Thermal magnetization of the spin-½ transverse-field Ising ferromagnet on the triangular lattice at T = 6

The infinite triangular lattice has a site at each integer (x,y). Bonds join sites that differ by (1,0), (0,1) or (1,−1). Each site has Pauli matrices X, Y, Z, and H is the sum of −XᵢXⱼ over bonds and −(1/2) Zᵢ over sites. Bound ⟨Z₁⟩, where spin 1 is on the site at (0,0), in any equilibrium state at temperature T = 6 that has all of H's symmetries.

Bounds are rounded outwards (lower ones down, upper ones up), unless marked "about". Gaps come from the printed numbers.

In equilibrium no local operator a can lower the free energy, which gives the energy–entropy balance ⟨a†[H,a]⟩/T ≥ ⟨a†a⟩ ln(⟨a†a⟩/⟨aa†⟩). The right side is convex, and so at least its tangent (1 + t)⟨a†a⟩ − c⟨aa†⟩ whenever c ≥ eᵗ.

Number the nearby sites 2 = (1,0), 3 = (−1,0), 4 = (0,1), 5 = (0,−1), 6 = (1,−1), 7 = (−1,1), 8 = (2,0), 9 = (1,1), 10 = (2,−1). Then [H, X₁] = −iY₁ and [H, Z₁] = 2iY₁X₂ + 2iY₁X₃ + 2iY₁X₄ + 2iY₁X₅ + 2iY₁X₆ + 2iY₁X₇, and so on. Symmetry, with complex conjugation, reduces the averages needed below to m₁ = ⟨Z₁⟩ and m₂ = ⟨X₁X₂⟩. Each inequality is scaled to whole numbers.

For a lower bound:
a = X₁X₂ has ⟨a†a⟩ = 1, ⟨aa†⟩ = 1 and ⟨a†[H,a]⟩ = 2m₁, and with t = 0, c = 1 gives m₁ ≥ 0.
So m₁ ≥ 0.

For an upper bound:
a = X₂ − iY₂ has ⟨a†a⟩ = 2 + 2m₁, ⟨aa†⟩ = 2 − 2m₁ and ⟨a†[H,a]⟩ = 2 + 2m₁ + 12m₂, and with t = 1, c = 11/4 gives 11 − 55m₁ + 12m₂ ≥ 0.
As no m exceeds 1 in size, m₁ ≤ 23/55, about 0.418.

Imposing this for every a on k connected sites, at 12 equally spaced t up to ±1.1, with stationarity and positive density matrices on k + 1 sites, is a semidefinite program. Gaps are relative to the last interval's midpoint, 0.0860.
k | shapes of k sites | unknown averages | m₁ ≥ | m₁ ≤ | gap | time
1 | 1 | 4 | 0.020 | 0.202 | 212% | 0.07 s
2 | 1 | 23 | 0.045 | 0.149 | 121% | 0.2 s
3 | 3 | 168 | 0.052 | 0.120 | 79% | 4 s

At k = 3, the range is [−0.913, 0.874] without the balance inequalities, [0.052, 0.182] with only the negative t, [0.046, 0.120] with only the positive t, and [0.033, 0.128] with four t up to ±0.9. Leaving out stationarity gives [0.047, 0.122]. At other temperatures, with the t spaced to suit, it is [0.018, 0.023] at T = 24, [0.034, 0.051] at T = 12, [0.065, 0.258] at T = 3 and [0.073, 0.479] at T = 3/2.